Raising a lower bound a few operators at a time: two C–C π bonds and one lone pair of the anion C=CC(C)=[C-]C

The anion C₆H₉⁻ (SMILES C=CC(C)=[C-]C, with its heavy atoms numbered from the left). Bond lengths in Å: C1–C2 1.34; C3–C5 1.36. We keep 6 electrons in 5 localized RHF/6-31G orbitals, and freeze the other 40. Filled in the mean field: 1 = π(C1–C2), 2 = π(C3–C5), 3 = sp(C5). Empty: 4 = π*(C1–C2), 5 = π*(C3–C5).

Let a_p and b_p remove an up and a down electron from orbital p, and E_pq = a_p†a_q + b_p†b_q. Then H = Σ h_pq E_pq + ½ Σ (pq|rs) (E_pq E_rs − δ_qr E_ps) is defined by these rounded integrals, with h_pq = h_qp and (pq|rs) = (qp|rs) = (rs|pq). Any others are set to zero. That can drop small repulsion integrals, apart from their mean field, which we add to h. With that and the rounding, this H is only a model of the active space. Energies are in millihartree.
h11 = −1382, h22 = −1687, h33 = −1739, h44 = −1177, h55 = −1467, h12 = −60, h14 = 131, h15 = −69, h24 = −32, h25 = 74, h45 = 36
(11|11) = 441, (11|22) = 229, (11|33) = 165, (11|44) = 427, (11|55) = 196, (22|22) = 434, (22|33) = 334, (22|44) = 292, (22|55) = 416, (33|33) = 617, (33|44) = 196, (33|55) = 465, (44|44) = 483, (44|55) = 241, (55|55) = 510
(12|12) = 12, (14|14) = 116, (15|15) = 11, (23|23) = 16, (24|24) = 39, (25|25) = 107, (35|35) = 50, (45|45) = 16
(11|12) = 22, (11|14) = 32, (11|15) = −31, (11|24) = −48, (11|25) = 34, (11|45) = −24, (22|12) = −3, (22|14) = −55, (22|15) = 19, (22|24) = 51, (22|25) = 42, (22|45) = 39, (33|12) = −18, (33|14) = −35, (33|15) = 41, (33|24) = 27, (33|25) = −105, (33|45) = 7, (44|12) = 35, (44|14) = −37, (44|15) = −20, (44|24) = −49, (44|25) = 53, (44|45) = −10, (55|12) = −19, (55|14) = −38, (55|15) = 37, (55|24) = 52, (55|25) = −52, (55|45) = 26
(12|14) = −23, (12|24) = −15, (12|25) = 12, (12|45) = −2, (13|23) = −4, (13|35) = 7, (14|15) = −21, (14|24) = 10, (14|25) = −8, (14|45) = −16, (15|24) = 6, (15|25) = −18, (15|45) = 4, (23|35) = −27, (24|25) = 13, (24|45) = 20, (25|45) = 23

E₀ is the lowest energy of this finite-basis H for N↑ = 3 up and N↓ = 3 down electrons. Write u_p = a_p†a_p and d_p = b_p†b_p for the occupations. ⟨H⟩ is linear in the moments, the expectation values of normal-ordered products, which make up the reduced density matrices (RDMs). As H is real, we can take the state to be real, so that a product and its adjoint have the same moment. We also average every state over exchanging up and down, so that ⟨d1⟩ = ⟨u1⟩ and so on. Minimizing ⟨H⟩ over all values of the moments that meet a chosen set of necessary conditions is a semidefinite program, and gives a lower bound (the variational 2-RDM method, or bootstrap).

The N-representability conditions that we impose are:
- Sum rules: ⟨(N↑ − 3)X⟩ = ⟨(N↓ − 3)X⟩ = 0, where X is 1, a_p†a_q or b_p†b_q.
- Box bounds: a product of occupations has a moment between 0 and 1, and any other moment is within ±0.5.
- ⟨A†A⟩ ≥ 0 for each single operator A that is a product of one or two creators or annihilators.
- The square O†O has ⟨O†O⟩ ≥ 0 for every real combination O of the operators in a chosen basis, so that their moment matrix ⟨A†B⟩ is positive semidefinite. It has a block for each way of changing N↑ and N↓, up to exchanging them: a†a (with b†b and 1), a†b, aa, ba, a†a†, a†b†, a and a†. Complete blocks give the P (pair), Q (hole pair) and G (particle–hole) conditions.

This H is small enough to diagonalize, so we do that first. To make a trial state, we take the main kets of the exact lowest state, and optimize and round their amplitudes. This trial state, which we don't normalize, gives an upper bound. In its kets, pq creates the singlet pair a_p†b_q† + a_q†b_p†, and pp creates a_p†b_p†.
ψ = 200|11 22 33⟩ − 32|22 33 44⟩ − 27|11 33 55⟩ − 13|11 22 55⟩ + 9|22 33 45⟩ − 7|12 33 55⟩ − 5|11 25 33⟩ − 5|11 33 44⟩ + 5|33 44 55⟩ − 4|14 22 33⟩ − 4|15 24 33⟩ − 4|22 33 55⟩ + 3|11 24 33⟩ + 3|15 22 33⟩ − 2|11 33 45⟩ + 2|22 44 55⟩ − 2|24 33 55⟩
Its energy is U ≈ −5309.694, and its correlation energy, counted from its first ket, is 42. The orbitals hold 1.94, 1.96, 1.99, 0.06 and 0.06 electrons, each rounded separately. By the gap we mean U minus the lower bound, and by a gain or loss a rise or fall of the lower bound. We also solve with complete blocks beforehand, and use that bound and E₀ to judge our progress and decide when to stop.

We start with the operators that act only within orbitals {1, 4}, {2, 5} or {3}:
Complete blocks: a, a†
Block a†a: 1, u1, a1†a4, u2, a2†a5, u3, a4†a1, u4, a5†a2, u5, d1, b1†b4, d2, b2†b5, d3, b4†b1, d4, b5†b2, d5
Block a†b: a1†b1, a1†b4, a2†b2, a2†b5, a3†b3, a4†b1, a4†b4, a5†b2, a5†b5
Block aa: a4a1, a5a2
Block ba: b1a1, b4a1, b2a2, b5a2, b3a3, b1a4, b4a4, b2a5, b5a5
Block a†a†: a1†a4†, a2†a5†
Block a†b†: a1†b1†, a1†b4†, a2†b2†, a2†b5†, a3†b3†, a4†b1†, a4†b4†, a5†b2†, a5†b5†
The bound is then −7338.

At each step we look for single operators or small groups that would rule out the current minimizer, and shortlist them, mainly by cheap estimates that use ψ. We try each candidate by solving again, and keep the one that raises the bound most per operator. Those that we show or work through are picked afterwards: the winner, and a sample that favours large gains and violations. Choices are made before rounding, and ties or very near ties are broken arbitrarily. Gains, losses and computed bounds follow from the rounded gaps, so a very small gain or loss shows as zero. Moments, matrix entries, weights and other diagnostics are each rounded from unrounded values, so they can disagree in the last digits, or show as zero when small. Numbers are computed in floating point unless they are called proved. Proved bounds are rounded outwards, and the windows between them come from the printed numbers, as do percentages. By the minimizer we mean the optimal moments, taken near their analytic centre if they aren't unique.

The dual solution is a certificate: it writes ⟨H⟩ as the bound plus nonnegative terms, such as weighted squares. A term's slack is its value in ψ, so the slacks add up to the gap and show where the bound, or ψ, falls short. In a tight certificate, an operator's square can therefore have a large weight only if the operator nearly annihilates ψ. A certificate's split into squares isn't unique, so squares that we quote in different places can come from different splits.

Step 1. The gap is 2028. We try 30 candidates, and show 14.
Slack in each block or other part of the certificate, leaving out any that rounds to zero: box bounds 1988, a†a 6, a†b 2, ba 2, a†a† 1, a†b† 6, a 12, a† 11.
Terms with most slack, taking at most one from each block: 210(0.5 − ⟨d4a2†a4⟩) has 105; 208(0.5 − ⟨u1a2†a4⟩) has 101.
(a) The minimizer has ⟨d4a2†a4⟩ = 0.5 (0.00 in ψ; coefficient −196 in ⟨H⟩, counting every term with this moment), ⟨u5a2†a4⟩ = −0.5 (0.00 in ψ; coefficient 116 in ⟨H⟩), ⟨u4⟩ = 0.07, ⟨u5⟩ = 0.06, ⟨u2u4⟩ = 0.02 and ⟨u4d5⟩ = 0.05. For O = a2†a4 + 0.7 u5 − 0.7 d4,
⟨O†O⟩ = [⟨u4⟩ − ⟨u2u4⟩] + 0.49⟨u5⟩ + 0.49⟨u4⟩ + 1.4⟨u5a2†a4⟩ − 1.4⟨d4a2†a4⟩ − 0.98⟨u4d5⟩ = 0.05 + 0.03 + 0.03 − 0.70 − 0.70 − 0.05 = −1.34, against 0.03 in ψ.
Adding a2†a4 would constrain ⟨d4a2†a4⟩, ⟨u1a2†a4⟩, ⟨d1a2†a4⟩, ⟨d2a2†a4⟩ and 9 more, whose box-bound terms have slack 105 + 101 + 100 + 98 + 331 = 735. It gains 705.
(b) The minimizer has ⟨u2⟩ = 0.94. For O = u4 − d5 − 0.8 b4†b2,
⟨O†O⟩ = ⟨u4⟩ + ⟨u5⟩ + 0.64[⟨u2⟩ − ⟨u2u4⟩] − 2⟨u4d5⟩ − 1.6⟨d4a2†a4⟩ + 1.6⟨u5a2†a4⟩ = 0.07 + 0.06 + 0.59 − 0.10 − 0.80 − 0.80 = −0.98, against 0.66 in ψ.
Adding b4†b2 would constrain ⟨d4a2†a4⟩, ⟨u1a2†a4⟩, ⟨d1a2†a4⟩, ⟨d2a2†a4⟩ and 9 more, whose box-bound terms have slack 105 + 101 + 100 + 98 + 331 = 735. It gains 600.
Gains from other candidates: a2†a1 → 453; a4†a2 → 600; a4†a5 → 458; b2†b4 → 705; a2†b4 → 376; b2a4 → 434; b5a4 → 373; b4a5 → 373; a1†b2†, a2†b4† and a4†b2† → 861; a1†b5† → 351; a2†b1†, a2†b4† and a4†b2† → 861; a4†b2† → 431.
We keep a2†a4, which moves an electron from π*(C1–C2) to π(C3–C5). Since a2†a4 puts an electron into the nearly full π(C3–C5), it nearly annihilates ψ, and its square averages to only 0.0023 there. The new certificate has a2†a4 in the square of a2†a4 − 0.78 d4 + 0.26 d5 + 1.21 + …, with weight 194, and its cross terms with a2†a4 supply 100 of the coefficient 208 of ⟨d5a2†a4⟩ in ⟨H⟩.

Step 2. The gap is 1323. We try 27 candidates, and show 12.
Slack by part: box bounds 1262, a†a 30, a†b 2, ba 5, a†b† 12, a 6, a† 6.
Terms with most slack: 200(0.5 − ⟨d1a1†a5⟩) has 97; 156(0.5 − ⟨d4a1†a5⟩) has 78.
(a) The minimizer has ⟨d4a1†a5⟩ = 0.5 (0.00 in ψ; coefficient −80 in ⟨H⟩), ⟨d5a1†a5⟩ = −0.5 (0.00 in ψ; coefficient 148 in ⟨H⟩), ⟨u4u5⟩ = 0.13 (0.00 in ψ), ⟨u1⟩ = 0.87, ⟨u4⟩ = 0.17, ⟨u5⟩ = 0.16 and ⟨u1u5⟩ = 0.04. For O = u4 − u5 − 0.8 b5†b1,
⟨O†O⟩ = ⟨u4⟩ + ⟨u5⟩ + 0.64[⟨u1⟩ − ⟨u1u5⟩] − 2⟨u4u5⟩ − 1.6⟨d4a1†a5⟩ + 1.6⟨d5a1†a5⟩ = 0.17 + 0.16 + 0.53 − 0.26 − 0.80 − 0.80 = −1.00, against 0.66 in ψ.
Adding b5†b1 would constrain ⟨d1a1†a5⟩, ⟨d4a1†a5⟩, ⟨u3a1†a5⟩, ⟨d3a1†a5⟩ and 6 more, whose box-bound terms have slack 97 + 78 + 55 + 45 + 208 = 483. It gains 416.
(b) The minimizer has ⟨d1a4†a5⟩ = 0.5 (0.00 in ψ; coefficient −96 in ⟨H⟩), ⟨a4†a5⟩ = −0.17 (−0.01 in ψ; coefficient 144 in ⟨H⟩), ⟨u1d4⟩ = 0.07 and ⟨u1d5⟩ = 0.10. For O = a1†b4 + a1†b5,
⟨O†O⟩ = [⟨u4⟩ − ⟨u1d4⟩] + [⟨u5⟩ − ⟨u1d5⟩] + 2[⟨a4†a5⟩ − ⟨d1a4†a5⟩] = 0.10 + 0.06 − 1.34 = −1.18, against 0.01 in ψ.
Adding a1†b5 would constrain ⟨d1a1†a5⟩, ⟨d1a4†a5⟩, ⟨a1†b1†b5a4⟩, ⟨d5a1†a5⟩ and 5 more, whose box-bound terms have slack 97 + 53 + 38 + 36 + 135 = 359. It gains 326.
(c) The minimizer has ⟨d4a4†a5⟩ = 0.5 (−0.01 in ψ; coefficient −40 in ⟨H⟩) and ⟨d5a4†a5⟩ = −0.5 (0.00 in ψ; coefficient 104 in ⟨H⟩). For O = a5†a4 − 0.7 d4 + 0.7 d5,
⟨O†O⟩ = [⟨u4⟩ − ⟨u4u5⟩] + 0.49⟨u4⟩ + 0.49⟨u5⟩ − 1.4⟨d4a4†a5⟩ + 1.4⟨d5a4†a5⟩ − 0.98⟨u4u5⟩ = 0.04 + 0.08 + 0.08 − 0.70 − 0.70 − 0.13 = −1.33, against 0.06 in ψ.
Adding a5†a4 would constrain ⟨d2a4†a5⟩, ⟨d1a4†a5⟩, ⟨d5a4†a5⟩, ⟨a2†b5†b4a5⟩ and 7 more, whose box-bound terms have slack 71 + 53 + 47 + 46 + 186 = 403. It gains 406.
Gains from other candidates: a1†a2 → 375; a1†a5 → 472; a4†a5 → 408; a5†a1 → 419; b1†b5 → 472; b4†b5 → 404; b5†b4 → 408; b1a5 → 336; a5†b1† → 378.
We keep a1†a5, which moves an electron from π*(C3–C5) to π(C1–C2). Since a1†a5 takes an electron from the nearly empty π*(C3–C5), it nearly annihilates ψ, and its square averages to only 0.0053 there. The new certificate has a1†a5 in the square of a1†a5 − 0.93 d1 − 0.27 b1†b4 + 1.66 + …, with weight 155, and its cross terms with a1†a5 supply all of the coefficient −84 of ⟨a1†b4†b1a5⟩ in ⟨H⟩.

Step 3. The gap is 851. We try 26 candidates, and show 13.
(a) The minimizer has ⟨d4a1†a2⟩ = −0.5 (0.00 in ψ; coefficient 140 in ⟨H⟩), ⟨a2†b4†b5a5⟩ = −0.5 (0.00 in ψ; coefficient 92 in ⟨H⟩), ⟨u1d4⟩ = 0.06, ⟨u2d4⟩ = 0.09, ⟨u5d5⟩ = 0.08 and ⟨a1†b4†b5a5⟩ = −0.01. For O = b2a4 + 0.7 b1a4 + 0.7 b5a5,
⟨O†O⟩ = ⟨u2d4⟩ + 0.49⟨u1d4⟩ + 0.49⟨u5d5⟩ + 1.4⟨d4a1†a2⟩ + 1.4⟨a2†b4†b5a5⟩ + 0.98⟨a1†b4†b5a5⟩ = 0.09 + 0.03 + 0.04 − 0.70 − 0.70 − 0.01 = −1.25, against 0.04 in ψ.
Adding b2a4 would constrain ⟨d2a4†a5⟩, ⟨d4a1†a2⟩, ⟨a2†b4†b5a5⟩ and ⟨a1†b1†b4a2⟩, whose box-bound terms have slack 96 + 58 + 46 + 46 = 246. It gains 220.
(b) The minimizer has ⟨a1†b4†b5a4⟩ = 0.5 (0.00 in ψ; coefficient −64 in ⟨H⟩), ⟨u4⟩ = 0.18, ⟨u5⟩ = 0.18, ⟨u1u4⟩ = 0.08, ⟨u2u5⟩ = 0.06, ⟨u4u5⟩ = 0.12 and ⟨a1†a5†a4a2⟩ = −0.06. For O = b5†b4 − 0.7 a1†a4 + 0.7 a2†a5,
⟨O†O⟩ = [⟨u4⟩ − ⟨u4u5⟩] + 0.49[⟨u4⟩ − ⟨u1u4⟩] + 0.49[⟨u5⟩ − ⟨u2u5⟩] − 1.4⟨a1†b4†b5a4⟩ + 1.4⟨a2†b4†b5a5⟩ + 0.98⟨a1†a5†a4a2⟩ = 0.06 + 0.05 + 0.06 − 0.70 − 0.70 − 0.06 = −1.29, against 0.04 in ψ.
Adding b5†b4 would constrain ⟨d2a4†a5⟩, ⟨d5a4†a5⟩, ⟨a2†b5†b4a5⟩, ⟨a2†b4†b5a5⟩ and 4 more, whose box-bound terms have slack 96 + 72 + 46 + 46 + 126 = 386. It gains 382.
Gains from other candidates: a1†a2 → 378; a4†a5 → 380; b1†b2 → 378; b2†b1 → 382; b4†b5 → 374; a1†b5 → 202; a2†b4 → 150; b5a1 → 173; b4a2 → 220; a1†b2† → 166; a4†b2† → 214.
We keep b5†b4, which moves an electron from π*(C1–C2) to π*(C3–C5).

Step 4. The gap is 469. We try 30 candidates, and show 14.
Terms with most slack: 118(0.5 + ⟨d4a1†a2⟩) has 59; 98(0.5 − ⟨d5a1†a2⟩) has 48.
(a) The minimizer has ⟨d4a1†a2⟩ = −0.5 (0.00 in ψ; coefficient 140 in ⟨H⟩), ⟨u1d4⟩ = 0.11 and ⟨u2d4⟩ = 0.15. For O = b4a1 + b4a2,
⟨O†O⟩ = ⟨u1d4⟩ + ⟨u2d4⟩ + 2⟨d4a1†a2⟩ = 0.11 + 0.15 − 1.00 = −0.74, against 0.029 in ψ.
Adding b4a2 would constrain ⟨d4a1†a2⟩ and ⟨a1†b1†b4a2⟩, whose box-bound terms have slack 59 + 46 = 105. It gains 97.
(b) The minimizer has ⟨a1†b2†b5a2⟩ = −0.5 (0.00 in ψ; coefficient 48 in ⟨H⟩), ⟨a1†b1†b4a2⟩ = 0.5 (0.00 in ψ; coefficient −92 in ⟨H⟩), ⟨u1⟩ = 0.84, ⟨u4⟩ = 0.24, ⟨u5⟩ = 0.14, ⟨u1u2⟩ = 0.73, ⟨u1u4⟩ = 0.15, ⟨u2u5⟩ = 0.08 and ⟨a1†a5†a4a2⟩ = −0.01. For O = a2†a1 − 0.7 b1†b4 + 0.7 b2†b5,
⟨O†O⟩ = [⟨u1⟩ − ⟨u1u2⟩] + 0.49[⟨u4⟩ − ⟨u1u4⟩] + 0.49[⟨u5⟩ − ⟨u2u5⟩] − 1.4⟨a1†b1†b4a2⟩ + 1.4⟨a1†b2†b5a2⟩ + 0.98⟨a1†a5†a4a2⟩ = 0.11 + 0.04 + 0.03 − 0.70 − 0.70 − 0.01 = −1.23, against 0.04 in ψ.
Adding a2†a1 would constrain ⟨d4a1†a2⟩, ⟨d5a1†a2⟩, ⟨d3a1†a2⟩, ⟨a1†b2†b1a4⟩ and 5 more, whose box-bound terms have slack 59 + 48 + 46 + 46 + 144 = 343. It gains 362.
(c) The minimizer has ⟨d5a1†a2⟩ = 0.5 (0.01 in ψ; coefficient −76 in ⟨H⟩), ⟨u1d5⟩ = 0.05 and ⟨u2d5⟩ = 0.08. For O = b1a5 − b2a5,
⟨O†O⟩ = ⟨u1d5⟩ + ⟨u2d5⟩ − 2⟨d5a1†a2⟩ = 0.05 + 0.08 − 1.00 = −0.87, against 0.021 in ψ.
Adding b1a5 would constrain ⟨d5a1†a2⟩, ⟨a1†b5†b2a2⟩ and ⟨a1†b5†b3a3⟩, whose box-bound terms have slack 48 + 24 + 14 = 86. It gains 107.
Gains from other candidates: a1†a2 → 362; a3†a5 and b3†b1 → 13; a4†a5 → 30; b1†b2 → 359; b2†b1 → 357; a1†b2 → 122; a1†b5 → 105; a2†b4 → 110; b1a2 → 79; a2†b1† → 160; a4†b2† → 147.
We keep a2†a1, which moves an electron from π(C1–C2) to π(C3–C5).

Step 5. The gap is 106.9. We try 31 candidates, and show 8.
Slack by part: box bounds 44, a†a 52, a†b 4, ba 3, a†b† 4.
(a) The minimizer has ⟨a1†b5†b4a4⟩ = 0.11 (0.00 in ψ; coefficient −64 in ⟨H⟩), ⟨u4d5⟩ = 0.10 (0.00 in ψ), ⟨u1d4⟩ = 0.10 (0.00 in ψ), ⟨u4⟩ = 0.18 and ⟨u5⟩ = 0.11. For O = a4†b5 + 0.7 a1†b4,
⟨O†O⟩ = [⟨u5⟩ − ⟨u4d5⟩] + 0.49[⟨u4⟩ − ⟨u1d4⟩] − 1.4⟨a1†b5†b4a4⟩ = 0.010 + 0.039 − 0.154 = −0.105, against 0.042 in ψ.
Adding a4†b5 gains 11.0.
(b) The minimizer has ⟨a1†b5†b3a3⟩ = −0.5 (0.00 in ψ; coefficient 28 in ⟨H⟩), ⟨u1⟩ = 0.90, ⟨u3⟩ = 0.97, ⟨u1d5⟩ = 0.04 and ⟨u3d3⟩ = 0.94. For O = a1†b5† + a3†b3†,
⟨O†O⟩ = [1 − ⟨u1⟩ − ⟨u5⟩ + ⟨u1d5⟩] + [1 − 2⟨u3⟩ + ⟨u3d3⟩] + 2⟨a1†b5†b3a3⟩ = 0.03 + 0.00 − 1.00 = −0.97, against 0.03 in ψ.
Adding a1†b5† would constrain ⟨a1†b5†b3a3⟩, whose box-bound term has slack 14. It gains 26.0.
Gains from other candidates: b4†b2 → 13.6; b4†b5 → 22.1; a1†b5 → 16.8; b4a2 → 7.5; b1a5 → 16.5; a5†b1† → 26.0.
We keep a1†b5†, which puts a pair into π(C1–C2) and π*(C3–C5).

In tables, O combines the new operators, and perhaps some already in the basis, so that its square has a negative average at the minimizer.

Step 6. The gap is 80.9. We try 31 candidates, and show 8.
The off-diagonal moments that lower the minimizer's energy most, relative to ψ, are ⟨d1a2†a4⟩ = 0.10 (0.01 in ψ; coefficient −192 in ⟨H⟩), ⟨d4a2†a4⟩ = 0.09 (0.00 in ψ; coefficient −196 in ⟨H⟩), ⟨a2†b5†b4a5⟩ = −0.15 (0.00 in ψ; coefficient 92 in ⟨H⟩) and ⟨a1†b3†b5a3⟩ = −0.5 (0.00 in ψ; coefficient 28 in ⟨H⟩).
add | O | ⟨O†O⟩ | in ψ | gain
a3†a2, a3†a5, b3†b1 | b3†b1 − 0.7 a3†a2 + 0.7 a3†a5 | −1.4 | 0.01 | 21.5
a4†a5 | b2†b5 + 0.9 a4†a5 | −0.18 | 0.042 | 18.0
a5†a1 | b1†b4 + 0.8 b2†b5 − 0.3 a5†a1 + 0.2 a4†a1 + 0.1 a5†a2 | −0.026 | 0.053 | 6.7
b4†b5 | a2†a5 + 0.9 b4†b5 | −0.18 | 0.042 | 16.4
a2†b4 | a2†b4 − 0.8 a5†b5 + 0.7 a1†b1 | −0.36 | 0.006 | 14.7
b5a4 | b5a4 + b2a5 | −0.20 | 0.012 | 7.9
a1†b2† | a1†b2† − a3†b3† | −0.95 | 0.011 | 17.2
a2†b1† | a2†b1† − a3†b3† | −0.95 | 0.011 | 16.7
We keep a4†a5, which moves an electron from π*(C3–C5) to π*(C1–C2). The new certificate has a4†a5 in the square of u4 + a4†a5 + 0.63 d2 − 1.64 + …, with weight 110, and its cross terms with a4†a5 supply 139 of the coefficient 156 of ⟨d2a4†a5⟩ in ⟨H⟩.

Step 7. The gap is 62.9. We try 31 candidates, and show 12.
Slack by part: box bounds 30, a†a 27, a†b 1, ba 3, a†b† 2.
(a) The minimizer has ⟨a1†b3†b5a3⟩ = −0.5 (0.00 in ψ; coefficient 28 in ⟨H⟩), ⟨u1d3⟩ = 0.93 and ⟨u3d5⟩ = 0.07. For O = b5a3 + 0.5 b3a1,
⟨O†O⟩ = ⟨u3d5⟩ + 0.25⟨u1d3⟩ + ⟨a1†b3†b5a3⟩ = 0.07 + 0.23 − 0.50 = −0.20, against 0.27 in ψ.
Adding b3a1 and b5a3 would constrain ⟨a1†b3†b5a3⟩, whose box-bound term has slack 14. They gain 6.6, though neither helps alone.
(b) The minimizer has ⟨u1u4⟩ = 0.05 (0.00 in ψ) and ⟨a1†b1†b5a4⟩ = 0.15 (0.04 in ψ; coefficient −84 in ⟨H⟩). For A = a1†a4, B = a2†a1, C = b4†b1 and D = b5†b1,
⟨A†A⟩ = ⟨u4⟩ − ⟨u1u4⟩ = 0.0407
⟨A†B⟩ = 0, ⟨B†B⟩ = ⟨u1⟩ − ⟨u1u2⟩ = 0.07
⟨A†C⟩ = ⟨a1†b1†b4a4⟩ = −0.141, ⟨B†C⟩ = ⟨a1†b2†b1a4⟩ = 0.111, ⟨C†C⟩ = ⟨u1⟩ − ⟨u1u4⟩ = 0.89
⟨A†D⟩ = ⟨a1†b1†b5a4⟩ = 0.147, ⟨B†D⟩ = ⟨a1†b2†b1a5⟩ = −0.007, ⟨C†D⟩ = −⟨u1a4†a5⟩ = 0.01, ⟨D†D⟩ = ⟨u1⟩ − ⟨u1u5⟩ = 0.90
So O = A − 0.3B + 0.2C − 0.2D has ⟨O†O⟩ = −0.012, against 0.027 in ψ.
Adding b5†b1 gains 8.2.
(c) The minimizer has ⟨a1†b2†b3a3⟩ = 0.5 (0.00 in ψ; coefficient −16 in ⟨H⟩), ⟨u1⟩ = 0.93, ⟨u2⟩ = 0.91, ⟨u3⟩ = 0.98, ⟨u1d2⟩ = 0.88 and ⟨u3d3⟩ = 0.96. For O = a2†b1† − a3†b3†,
⟨O†O⟩ = [1 − ⟨u1⟩ − ⟨u2⟩ + ⟨u1d2⟩] + [1 − 2⟨u3⟩ + ⟨u3d3⟩] − 2⟨a1†b2†b3a3⟩ = 0.04 + 0.00 − 1.00 = −0.96, against 0.01 in ψ.
Adding a2†b1† would constrain ⟨a1†b2†b3a3⟩, whose box-bound term has slack 8. It gains 13.1.
Gains from other candidates: a3†a5 and b3†b1 → 13.5; a5†a1 → 7.2; b1†b2 → 4.4; a1†b5 → 15.7; a5†b1 → 14.0; b2a1 → 2.5; a1†b2† → 14.4; a2†b4† → 2.5; a4†b5† → 3.2.
We keep a1†b5, which moves an electron from π*(C3–C5) to π(C1–C2) and flips its spin. The new certificate has a1†b5 in the square of a1†b5 − 0.51 a1†b4 + 0.23 a4†b1 − 0.16 a3†b3 + …, with weight 89, and its cross terms with a1†b5 supply all of the coefficient 28 of ⟨a1†b3†b5a3⟩ in ⟨H⟩.

Step 8. The gap is 47.2. We try 31 candidates, and show 8.
Terms with most slack: the square of a2†a4 − 0.97 a1†a5 + 0.94 a4†a5 − 1.21 + … with weight 76 has 10; 16(0.5 − ⟨a1†b2†b3a3⟩) has 8; 16(0.5 − ⟨a1†b3†b2a3⟩) has 8.
(a) The minimizer has ⟨a1†b2†b3a3⟩ = 0.5 (0.00 in ψ; coefficient −16 in ⟨H⟩), ⟨u1⟩ = 0.94, ⟨u2⟩ = 0.91, ⟨u3⟩ = 0.98, ⟨u1d2⟩ = 0.89 and ⟨u3d3⟩ = 0.97. For O = a1†b2† − a3†b3†,
⟨O†O⟩ = [1 − ⟨u1⟩ − ⟨u2⟩ + ⟨u1d2⟩] + [1 − 2⟨u3⟩ + ⟨u3d3⟩] − 2⟨a1†b2†b3a3⟩ = 0.04 + 0.01 − 1.00 = −0.95, against 0.01 in ψ.
Adding a1†b2† gains 14.5.
(b) The minimizer has ⟨a1†b3†b2a3⟩ = 0.5 (0.00 in ψ; coefficient −16 in ⟨H⟩), ⟨u1u3⟩ = 0.92 and ⟨u2u3⟩ = 0.90. For O = a3†a1 − b3†b2,
⟨O†O⟩ = [⟨u1⟩ − ⟨u1u3⟩] + [⟨u2⟩ − ⟨u2u3⟩] − 2⟨a1†b3†b2a3⟩ = 0.02 + 0.01 − 1.00 = −0.97, against 0.01 in ψ.
Adding a3†a1 and b3†b2 gains 7.7, though neither helps alone.
(c) The minimizer has ⟨a4†a5⟩ = −0.040 (−0.007 in ψ; coefficient 144 in ⟨H⟩) and ⟨u4d5⟩ = 0.05 (0.00 in ψ). For A = a4†b4, B = a4†b5, C = a5†b5 and D = a2†b2,
⟨A†A⟩ = ⟨u4⟩ − ⟨u4d4⟩ = 0.048
⟨A†B⟩ = ⟨a4†a5⟩ − ⟨d4a4†a5⟩ = −0.035, ⟨B†B⟩ = ⟨u5⟩ − ⟨u4d5⟩ = 0.031
⟨A†C⟩ = −⟨a4†b5†b4a5⟩ = 0.020, ⟨B†C⟩ = −⟨d5a4†a5⟩ = 0.020, ⟨C†C⟩ = ⟨u5⟩ − ⟨u5d5⟩ = 0.025
⟨A†D⟩ = −⟨a2†b4†b2a4⟩ = 0.031, ⟨B†D⟩ = −⟨a2†b4†b2a5⟩ = 0.010, ⟨C†D⟩ = −⟨a2†b5†b2a5⟩ = 0.000, ⟨D†D⟩ = ⟨u2⟩ − ⟨u2d2⟩ = 0.04
So O = A + B − 0.8C − 0.6D has ⟨O†O⟩ = −0.074, against 0.032 in ψ.
Adding a4†b5 gains 1.9.
Gains from other candidates: b4†b2 → 6.3; a1†b2 → 9.1; a2†b1 → 8.2; b2a1 and b1a2 → 6.1; a2†b1† → 12.9.
We keep a1†b2†, which puts a pair into π(C1–C2) and π(C3–C5).

Step 9. The gap is 32.7. We try 31 candidates, and show 12.
Slack by part: box bounds 8.0, a†a 15.6, a†b 2.6, ba 2.0, a†b† 4.5.
Terms with most slack: 16(0.5 − ⟨a1†b3†b2a3⟩) has 8; the square of u4 + 0.67 d2 − 0.64 a1†a5 − 2.17 + … with weight 165 has 8.
(a) The minimizer has ⟨a1†b3†b2a3⟩ = 0.5 (0.00 in ψ; coefficient −16 in ⟨H⟩), ⟨u1⟩ = 0.94, ⟨u3⟩ = 0.99, ⟨u1d2⟩ = 0.92 and ⟨u3d3⟩ = 0.98. For O = a2†b1 + a3†b3,
⟨O†O⟩ = [⟨u1⟩ − ⟨u1d2⟩] + [⟨u3⟩ − ⟨u3d3⟩] − 2⟨a1†b3†b2a3⟩ = 0.02 + 0.01 − 1.00 = −0.97, against 0.02 in ψ.
Adding a2†b1 gains 8.2.
(b) The minimizer has ⟨u2⟩ = 0.94. For O = a1†b2 + a3†b3,
⟨O†O⟩ = [⟨u2⟩ − ⟨u1d2⟩] + [⟨u3⟩ − ⟨u3d3⟩] − 2⟨a1†b3†b2a3⟩ = 0.02 + 0.01 − 1.00 = −0.97, against 0.03 in ψ.
Adding a1†b2 gains 8.7.
(c) The minimizer has ⟨u1d3⟩ = 0.93 and ⟨u2d3⟩ = 0.93. For O = a2†b3† − a3†b1†,
⟨O†O⟩ = [1 − ⟨u2⟩ − ⟨u3⟩ + ⟨u2d3⟩] + [1 − ⟨u1⟩ − ⟨u3⟩ + ⟨u1d3⟩] − 2⟨a1†b3†b2a3⟩ = 0.00 + 0.00 − 1.00 = −1.00, against less than 0.01 in ψ.
Adding a2†b3† and a3†b1† gains 8.0, though neither helps alone.
Gains from other candidates: a3†a1 and b3†b2 → 7.9; a3†a2 and b3†b1 → 7.9; a5†a1 → 4.4; b1†b2 → 1.5; b4†b2 → 5.3; a2†b4 → 2.7; b2a4 → 2.3; a2†a4† → 1.1; a5†b4† → 4.1.
We keep a1†b2, which moves an electron from π(C3–C5) to π(C1–C2) and flips its spin. The new certificate has a1†b2 in the square of a2†b2 − 0.8 a4†b4 + 0.58 a1†b2 + 0.31 a3†b3 + …, with weight 44, and its cross terms with a1†b2 supply all of the coefficient −16 of ⟨a1†b3†b2a3⟩ in ⟨H⟩.

Steps 10 to 20, showing only what we keep:
step | gap | add | O | ⟨O†O⟩ | in ψ | gain
10 | 24.03 | b4†b2 | a2†a5 + 0.7 a2†a4 + 0.2 b4†b2 + 0.2 b5†b2 | −0.019 | 0.033 | 5.05
11 | 18.98 | b5†b1 | a1†a4 + 0.4 a2†a5 + 0.2 b4†b1 − 0.2 b5†b1 | −0.013 | 0.025 | 5.16
12 | 13.82 | a5†a4 | u5 + 0.9 a5†a4 + 0.8 u2 − 0.8 d1 + 0.8 b5†b4 − 0.5 d4 | −0.024 | 0.028 | 2.54
13 | 11.28 | a5†b1 | a1†b4 + 0.9 a2†b5 − 0.2 a4†b1 − 0.2 a5†b2 + 0.1 a5†b1 | −0.014 | 0.0050 | 1.04
14 | 10.24 | a4†a2, b2†b4 | (no short one found with round coefficients and a sizeable violation) | – | – | 1.43
15 | 8.81 | a5†b1† | a1†b4† + a4†b1† − 0.6 a1†b5† − 0.6 a5†b1† | −0.0075 | 0.0094 | 0.64
16 | 8.17 | a4†b5† | a1†b1† + 0.2 a1†b2† + 0.17 a4†b4† − 0.06 a4†b5† | −0.0028 | 0.0023 | 0.59
17 | 7.58 | a5†b4† | a1†b1† + 0.17 a4†b4† − 0.05 a4†b5† − 0.05 a5†b4† | −0.0014 | 0.00083 | 0.42
18 | 7.16 | a1†a2, b4†b5 | (no short one found with round coefficients and a sizeable violation) | – | – | 0.45
19 | 6.71 | a2†b4 | a1†b4 + 0.4 a2†b4 − 0.3 a1†b5 − 0.2 a4†b1 + 0.05 a5†b1 − 0.05 a5†b2 | −0.0018 | 0.0014 | 0.18
20 | 6.53 | a4†b2 | a2†b5 + a4†b4 + 0.7 a2†b4 − 0.16 a5†b2 − 0.07 a4†b2 + 0.05 a5†b1 | −0.0026 | 0.0056 | 0.13

At steps 19 and 20 we also tried adding many operators at once and pruning them, but got no better small group. With 22 operators added, the bound is −5316.09 and the gap is 6.40. We stop here to keep the program small.

Gains from completing one block: a†a → 0.51; a†b → 0.58; aa → 0.03; ba → 0.68; a†a† → 0.62; a†b† → 1.02.
Completing every block, which gives all of P, Q and G, would leave a gap of 3.36. Adding the T1 and T2 conditions as well, ⟨O†O + OO†⟩ ≥ 0 for every cubic O, would leave 0.443.

The sum-of-squares certificate for the conditions that we chose, rounded to rational numbers and verified in exact arithmetic, proves E₀ ≥ −5316.10. These are some of its main squares:
weight | operator | slack
350 | u1 + 0.66 d4 + 0.65 u4 − 1.39 + … | 2.0
243 | a1†b1† + 0.54 a1†b4† + 0.51 a4†b1† − 0.2 a1†b5† + … | 0.2
239 | u2 + 0.6 u5 + 0.47 b2†b5 − 0.41 d1 + … | 1.2
215 | a2†a5 + 0.7 d4 + 0.56 d5 − 1 + … | 0.8
192 | a2†b2† − 0.15 a1†b2† + 0.15 a5†b5† − 0.13 a1†b4† + … | 0.6
186 | a1†b4 − 0.26 a1†b5 + 0.23 a1†b1 + 0.22 a2†b4 + … | 0.2
To see why u1 and the constant go together, note that u1|11 22 33⟩ = |11 22 33⟩. So this ket of ψ is annihilated by u1 − 1. Its square averages to 0.032 in ψ, against 1.0 for u1 alone.
Note that a2†b2†|11 33 55⟩ = a5†b5†|11 22 33⟩. These kets have amplitudes −27 and 200 in ψ, so they cancel in a2†b2† + 0.14 a5†b5†. Its square averages to 0.00084 in ψ, against 0.019 for a2†b2† alone.

With the trial state, we have proved −5316.10 ≤ E₀ ≤ −5309.69, a window of 6.41, or 15% of ψ's correlation energy. Our earlier diagonalization gave E₀ ≈ −5310.13, so the lower bound is off by 5.97 and the upper by 0.44.